Building a superpotential for a harmonic trap with a Gaussian dimple, one function at a time

In the continuum in three dimensions, H = −½∇² + V(r) (ħ = 1, unit mass), with V(r) = r²/2 − e^(−2r²). Bound the lowest level E with ℓ = 0 and with ℓ = 1 by factorizing H. Errors are relative to the kinetic energy.

Bounds are rounded outwards (lower ones down, upper ones up). Errors come from the printed numbers, unless stated otherwise.

For ℓ = 0 and any φ(r), let A = d/dr − 1/r + φ. On reduced radial functions H = ½A†A + L, where L = V + ½(φ′ + 2φ/r − φ²), so E ≥ inf L (Barta), as A†A ≥ 0. If the solution of Au = 0 has a finite norm and energy, it gives the upper bound ⟨L⟩. Maximizing inf L is a convex problem. Of 33 candidate terms, each step adds the one that does best and can be rounded and proved in interval arithmetic, with near ties going to the shorter formula. A few of the others, picked by rank, are compared with it, using unrounded and uncertified optima. The tables give each step's bounds, L at a few radii, and the time to round and prove the lower bound. Errors are measured from the middle of the node count's interval.

1. Alone, r e^(−0.2r) leaves an error of 10%. Using r/(4 + r²) instead would make it 1.5 times as large, and using √r instead would make it 1.6 times as large. With φ = 1.51r e^(−0.2r), L = 0.5r² + 2.265e^(−0.2r) − 0.151r e^(−0.2r) − 1.14005r²e^(−0.4r) − e^(−2r²) ≥ 1.201, tightest at r ≈ 0.22 and 1.7.
2. Adding r e^(−2r) removes 58% of the error. That gain would be 98% as large with r/(0.25 + r²), 84% with e^(−0.5r) and 52% with 1/r. With φ = 1.4r e^(−0.2r) + 0.4r e^(−2r), L = 0.5r² + 2.1e^(−0.2r) − 0.14r e^(−0.2r) − 0.98r²e^(−0.4r) + 0.6e^(−2r) − 0.4r e^(−2r) − 0.56r²e^(−2.2r) − 0.08r²e^(−4r) − e^(−2r²) ≥ 1.252, tightest at r ≈ 0.52 and 1.4.
3. Adding r removes 27% of the error. That gain would be 98% as large with r e^(−0.25r²), under 1% with √(5 + r) and under 1% with a constant. With φ = 0.7r e^(−0.2r) + 0.8r e^(−2r) + 0.543r, L = 0.8145 + 0.3525755r² + 1.05e^(−0.2r) − 0.07r e^(−0.2r) − 0.3801r²e^(−0.2r) − 0.245r²e^(−0.4r) + 1.2e^(−2r) − 0.8r e^(−2r) − 0.4344r²e^(−2r) − 0.56r²e^(−2.2r) − 0.32r²e^(−4r) − e^(−2r²) ≥ 1.262, tightest at r ≈ 0.62 and 1.6.
4. Adding r/(0.25 + r²) removes 78% of the error. That gain would be 94% as large with r e^(−4r²). With φ = 0.353r e^(−0.2r) + 3.4r e^(−2r) + 0.8764r − 0.5016r/(0.25 + r²), φ′ = 0.0706(5 − r)e^(−0.2r) + 3.4(1 − 2r)e^(−2r) + 0.8764 + 2.0064(1 + 2r)(2r − 1)/(1 + 4r²)² and L ≥ 1.2832, tightest at r ≈ 1.4 and 2.9.
5. Adding r/(0.04 + r²) removes 73% of the error. That gain would be 90% as large with r e^(−5r). With φ = 0.32r e^(−0.2r) + 3.05r e^(−2r) + 0.886r − 0.393r/(0.25 + r²) − 0.0282r/(0.04 + r²), φ′ = 0.064(5 − r)e^(−0.2r) + 3.05(1 − 2r)e^(−2r) + 0.886 + 1.572(1 + 2r)(2r − 1)/(1 + 4r²)² + 0.705(1 + 5r)(5r − 1)/(1 + 25r²)² and L ≥ 1.2875, tightest at r ≈ 0.29, 0.78 and 1.5.

A validated node count gives 1.289053124 < E < 1.289053125, with a kinetic energy near 0.865.
step | lower | error | upper | error | L(0.2) | L(0.57) | L(1) | L(1.5) | L(2) | time
1 | 1.201 | 10% | u ∉ L² | – | 1.202 | 1.290 | 1.331 | 1.216 | 1.266 | 20 ms
2 | 1.252 | 4.3% | u ∉ L² | – | 1.384 | 1.254 | 1.276 | 1.257 | 1.427 | 40 ms
3 | 1.262 | 3.1% | 1.28949 | 0.051% | 1.543 | 1.265 | 1.286 | 1.264 | 1.308 | 60 ms
4 | 1.2832 | 0.68% | 1.289127 | 0.0085% | 1.4580 | 1.2837 | 1.2836 | 1.2836 | 1.2891 | 0.1 s
5 | 1.2875 | 0.18% | 1.28905384 | 0.000083% | 1.2936 | 1.2902 | 1.2889 | 1.2876 | 1.2902 | 0.2 s

Refitting without one term multiplies the final unrounded error by 32 (r e^(−0.2r)), 19 (r e^(−2r)), 22 (r), 12 (r/(0.25 + r²)) and 3.8 (r/(0.04 + r²)). At step 5 the dual optimum (uncertified), the lowest-energy distribution that these terms can't rule out, puts probabilities 0.0870, 0.5235, 0.3780 and 0.0115 at r ≈ 0.281, 0.781, 1.54 and 2.79. Its ⟨r⟩ ≈ 1.05 and ⟨V⟩ ≈ 0.424 compare with the true 1.05 and 0.424.

For ℓ = 1, L = V + ½(φ′ + 4φ/r − φ²).

1. Alone, r e^(−0.2r) leaves an error of 7.5%. Using r/√(4 + r²) instead would make it 1.5 times as large, and using √r instead would make it 2.0 times as large. With φ = 1.38r e^(−0.2r), L = 0.5r² + 3.45e^(−0.2r) − 0.138r e^(−0.2r) − 0.9522r²e^(−0.4r) − e^(−2r²) ≥ 2.333, tightest at r ≈ 0.27 and 1.6.
2. Adding r/√(4 + r²) removes 74% of the error. That gain would be 26% as large with r e^(−0.25r²). With φ = 5r e^(−0.2r) − 6.64r/√(4 + r²), L = 0.5r² + 12.5e^(−0.2r) − 0.5r e^(−0.2r) − 16.6/√(4 + r²) − 12.5r²e^(−0.4r) + 33.2r²e^(−0.2r)/√(4 + r²) − 22.0448r²/(4 + r²) + 3.32r²/(4 + r²)^(3/2) − e^(−2r²) ≥ 2.406, tightest at r ≈ 0.67 and 1.9.
3. Adding r e^(−r²) removes 50% of the error. That gain would be 88% as large with r/√(1 + r²). With φ = 6r e^(−0.2r) − 8.51r/√(4 + r²) + 0.08r e^(−r²), φ′ = (6 − 1.2r)e^(−0.2r) − 34.04/(4 + r²)^(3/2) + 0.08(1 − 2r²)e^(−r²) and L ≥ 2.419, tightest at r ≈ 0.96 and 2.0.

A validated node count gives 2.4317 < E < 2.4318, with a kinetic energy near 1.31.
step | lower | error | upper | error | L(0.4) | L(0.96) | L(1.4) | L(2) | L(3) | time
1 | 2.333 | 7.5% | u ∉ L² | – | 2.358 | 2.443 | 2.356 | 2.416 | 3.585 | 20 ms
2 | 2.406 | 2.0% | u ∉ L² | – | 2.484 | 2.428 | 2.427 | 2.410 | 2.905 | 50 ms
3 | 2.419 | 0.97% | u ∉ L² | – | 2.623 | 2.419 | 2.425 | 2.419 | 2.747 | 80 ms

At step 3 the dual optimum (uncertified), the lowest-energy distribution that these terms can't rule out, puts probabilities 0.5024 and 0.4976 at r ≈ 1.009 and 1.938. Its ⟨r⟩ ≈ 1.47 and ⟨V⟩ ≈ 1.12 compare with the true 1.47 and 1.12.